Density-matrix bounds for HPSH as it twists about P–S, (5e, 5o)

The model geometry is planar Cs, with these bond lengths in Å: P–S 2.10; P–H1 1.43; S–H2 1.35. Angles: H1–P–S 91°, H2–S–P 95°. Dihedral: H1–P–S–H2 180°. From there the two halves turn rigidly about P–S, until the dihedral H1–P–S–H2 is θ = 0°, 30°, 60°, 90°, 120°, 150° and 180°. At each point H is the Coulomb Hamiltonian of 5 electrons in the 5 natural orbitals of a doublet CASSCF/cc-pVDZ solution, with 14 inner orbitals kept full. This finite model is defined by its integrals in double precision, and its lower bounds say nothing about the continuum.

Orbitals at 180° (main atomic weights):
1: σ(P–S); S 3p 55%, P 3p 30%
2: σ(S–H2); S 3p 53%, H2 1s 34%
3: P 3pπ
4: σ*(S–H2); H2 1s 52%, S 3p 39%
5: σ*(P–S); P 3p 49%, S 3p 31%

E(θ) is H's lowest doublet eigenvalue, in millihartree (mEh) from −739.421 hartree. The correlation energy will mean its depth below Φ, the high-spin determinant of these orbitals with most weight in that state. How do the lower bounds hold up along this path, and what do they prove about its shape?

Energy bounds are rounded outwards (lower ones down, upper ones up). The gaps and percentages that follow come from the printed numbers.

⟨H⟩ is linear in the one- and two-electron density matrices (the moments), so its minimum under conditions that every state obeys is a lower bound, here certified in interval arithmetic. The minimizing moments are called the optimum. With annihilators a, occupations n = a†a and their total N, ⟨B†B⟩ ≥ 0 for any linear combination B of monomials aa (D), a†a† (Q) or a†a (G). For aaa (T1) or a†aa (T2), the three-electron terms cancel in ⟨B†B + BB†⟩ ≥ 0. With S_z = S = 1/2, the sum rules are ⟨X(N↑ − 3)⟩ = ⟨X(N↓ − 2)⟩ = ⟨XS₊⟩ = 0 for X = 1 or a†a.

Full CI gives the trial state Ψ, which is numerically exact, so the gaps below are the lower bounds' own slack.
θ | natural occupations | weight of Φ | correlation energy | E ≤
0° | 1.98 1.97 1.00 0.02 0.02 | 0.98 | 29.1 | −23.701
30° | 1.98 1.97 1.00 0.02 0.02 | 0.98 | 29.3 | −23.474
60° | 1.98 1.97 1.00 0.02 0.02 | 0.98 | 29.9 | −21.476
90° | 1.98 1.97 1.00 0.02 0.02 | 0.97 | 30.4 | −19.523
120° | 1.98 1.97 1.00 0.02 0.02 | 0.98 | 29.9 | −22.118
150° | 1.98 1.98 1.00 0.02 0.02 | 0.98 | 29.2 | −27.032
180° | 1.98 1.98 1.00 0.02 0.02 | 0.98 | 28.9 | −29.309

Lower bounds, with each gap as a share of the correlation energy:
θ | DQ | DQG | DQG+T1 | DQG+T1+T2
0° | −51.3 (95%) | −24.561 (3.0%) | −23.733 (0.11%) | −23.704 (0.010%)
30° | −51.3 (95%) | −24.438 (3.3%) | −23.518 (0.15%) | −23.477 (0.010%)
60° | −50.9 (98%) | −22.600 (3.8%) | −21.533 (0.19%) | −21.479 (0.010%)
90° | −50.6 (102%) | −20.749 (4.0%) | −19.589 (0.22%) | −19.527 (0.013%)
120° | −51.6 (99%) | −23.246 (3.8%) | −22.176 (0.19%) | −22.121 (0.010%)
150° | −55.1 (96%) | −28.000 (3.3%) | −27.076 (0.15%) | −27.036 (0.014%)
180° | −57.4 (97%) | −30.188 (3.0%) | −29.344 (0.12%) | −29.313 (0.014%)
mean seconds | 0.1 | 0.2 | 0.3 | 2.0

Next is the DQG optimum, uncertified. An eigenvalue is the least value of a condition's mean square over B with coefficients of norm 1 (– if above −10⁻⁵).
θ | DQG gap | largest difference from Ψ's occupations | T1 eigenvalue | T2 eigenvalue | gap closed by T1
0° | 0.860 | 0.0016 | −0.0014 | −0.0024 | 96%
30° | 0.964 | 0.0018 | −0.0015 | −0.0026 | 95%
60° | 1.124 | 0.0020 | −0.0018 | −0.0028 | 95%
90° | 1.226 | 0.0021 | −0.0020 | −0.0030 | 95%
120° | 1.128 | 0.0019 | −0.0018 | −0.0028 | 95%
150° | 0.968 | 0.0017 | −0.0015 | −0.0025 | 95%
180° | 0.879 | 0.0015 | −0.0014 | −0.0024 | 96%

At 90°, where the DQG gap is largest in mEh, Ψ has the leading weights |22100⟩ 0.975, |20120⟩ 0.0058, |11111⟩ 0.0050 (digits are occupations of that point's natural orbitals, in order). The DQG optimum violates T1, for example on orbitals 1, 2 [σ(P–S, S–H2)], 4 [σ*(S–H2)] and 5 [σ*(P–S)]. Take B₁ = a₄↓a₄↑a₁↑ and B₂ = a₅↑a₄↓a₂↑ (braces are anticommutators).
rounded mean of | Ψ | DQG
{B₁†, B₁} = n₁↑n₄↑n₄↓ + (1−n₁↑)(1−n₄↑)(1−n₄↓) = 1 − n₁↑ − n₄↑ − n₄↓ + n₁↑n₄↑ + n₁↑n₄↓ + n₄↑n₄↓ | 0.0128 | 0.0137
{B₂†, B₂} = n₂↑n₄↓n₅↑ + (1−n₂↑)(1−n₄↓)(1−n₅↑) | 0.0034 | 0.0021
{B₁†, B₂} = −[n₄↓ + (1−n₄↓)]a†₁↑a†₄↑a₅↑a₂↑ = −a†₁↑a†₄↑a₅↑a₂↑ | 0.0058 | 0.0062
In the last column the cross term's size exceeds the Cauchy–Schwarz limit √(0.0137×0.0021) = 0.0054. For B = B₁ − 2B₂, ⟨B†B + BB†⟩ = 0.0137 + 4×0.0021 − 4×0.0062 = −0.0027, against 0.0032 in Ψ. Alone, this 2×2 block gives E ≥ −20.737, closing 1.0% of the gap.

That optimum also violates T2, for example on orbitals 1, 2 [σ(P–S, S–H2)], 4 [σ*(S–H2)] and 5 [σ*(P–S)]. Take B₁ = a†₄↑a₅↓a₂↓, B₂ = a†₅↑a₅↓a₁↓ and B₃ = a†₄↑a₄↓a₁↓.
rounded mean of | Ψ | DQG
{B₁†, B₁} = n₂↓(1−n₄↑)n₅↓ + (1−n₂↓)n₄↑(1−n₅↓) = n₄↑ − n₂↓n₄↑ + n₂↓n₅↓ − n₄↑n₅↓ | 0.01326 | 0.01410
{B₂†, B₂} = n₁↓(1−n₅↑)n₅↓ + (1−n₁↓)n₅↑(1−n₅↓) | 0.00271 | 0.00285
{B₃†, B₃} = n₁↓(1−n₄↑)n₄↓ + (1−n₁↓)n₄↑(1−n₄↓) | 0.00328 | 0.00284
{B₁†, B₂} = −[n₅↓ + (1−n₅↓)]a†₂↓a†₅↑a₄↑a₁↓ = −a†₂↓a†₅↑a₄↑a₁↓ | 0.00500 | 0.00582
{B₁†, B₃} = [(1−n₄↑) + n₄↑]a†₂↓a†₅↓a₄↓a₁↓ = a†₂↓a†₅↓a₄↓a₁↓ | −0.00587 | −0.00631
{B₂†, B₃} = [n₁↓ + (1−n₁↓)]a†₄↑a†₅↓a₅↑a₄↓ = a†₄↑a†₅↓a₅↑a₄↓ | −0.00240 | −0.00201
For B = 2B₁ − 2B₂ + 3B₃, the last column gives ⟨B†B + BB†⟩ = 4×0.01410 + 4×0.00285 + 9×0.00284 − 8×0.00582 − 12×0.00631 + 12×0.00201 = −0.00480, against 0.01176 in Ψ. Alone, this 3×3 block gives E ≥ −20.742, closing 0.6% of the gap.

At 180°, Ψ has the leading weights |22100⟩ 0.977, |20120⟩ 0.0075, |02102⟩ 0.0054. The DQG optimum violates T1, for example on orbitals 1 [σ(P–S)], 2 [σ(S–H2)], 4 [σ*(S–H2)] and 5 [σ*(P–S)]. Take B₁ = a₄↓a₄↑a₁↑ and B₂ = a₅↑a₄↓a₂↑.
rounded mean of | Ψ | DQG
{B₁†, B₁} = n₁↑n₄↑n₄↓ + (1−n₁↑)(1−n₄↑)(1−n₄↓) = 1 − n₁↑ − n₄↑ − n₄↓ + n₁↑n₄↑ + n₁↑n₄↓ + n₄↑n₄↓ | 0.0159 | 0.0158
{B₂†, B₂} = n₂↑n₄↓n₅↑ + (1−n₂↑)(1−n₄↓)(1−n₅↑) | 0.0010 | 0.0007
{B₁†, B₂} = −[n₄↓ + (1−n₄↓)]a†₁↑a†₄↑a₅↑a₂↑ = −a†₁↑a†₄↑a₅↑a₂↑ | −0.0040 | −0.0046
For B = B₁ + 3B₂, the last column gives ⟨B†B + BB†⟩ = 0.0158 + 9×0.0007 − 6×0.0046 = −0.0055, against 0.0009 in Ψ. Alone, this 2×2 block gives E ≥ −30.178, closing 1.1% of the gap.

That optimum also violates T2, for example on orbitals 1 [σ(P–S)], 4 [σ*(S–H2)] and 5 [σ*(P–S)]. Take B₁ = a†₄↓a₅↑a₁↓ and B₂ = a†₄↓a₄↑a₁↓.
rounded mean of | Ψ | DQG
{B₁†, B₁} = n₁↓(1−n₄↓)n₅↑ + (1−n₁↓)n₄↓(1−n₅↑) = n₄↓ − n₁↓n₄↓ + n₁↓n₅↑ − n₄↓n₅↑ | 0.0048 | 0.0042
{B₂†, B₂} = n₁↓n₄↑(1−n₄↓) + (1−n₁↓)(1−n₄↑)n₄↓ | 0.0006 | 0.0003
{B₁†, B₂} = [n₁↓(1−n₄↓) − (1−n₁↓)n₄↓]a†₅↑a₄↑ = (n₁↓ − n₄↓)a†₅↑a₄↑ | 0.0012 | 0.0020
In the last column the cross term's size exceeds the Cauchy–Schwarz limit √(0.0042×0.0003) = 0.0011. For B = B₁ − 2B₂, ⟨B†B + BB†⟩ = 0.0042 + 4×0.0003 − 4×0.0020 = −0.0026, against 0.0024 in Ψ. Alone, this 2×2 block gives E ≥ −30.180, closing 0.9% of the gap.

One point's lower bound and another's upper bound enclose E(90°) − E(180°), which the trial energies put at 9.786.
conditions | at least | at most | width over that
DQG | −20.749 − (−29.309) = 8.56 | −19.523 − (−30.188) = 10.665 | 22%
DQG+T1 | −19.589 − (−29.309) = 9.72 | −19.523 − (−29.344) = 9.821 | 1.0%
DQG+T1+T2 | −19.527 − (−29.309) = 9.782 | −19.523 − (−29.313) = 9.79 | 0.082%
DQG proves that 180° is the lowest of these points in this orbital space, whereas DQ cannot rule out 0°, 30°, 60°, 90°, 120° or 150°.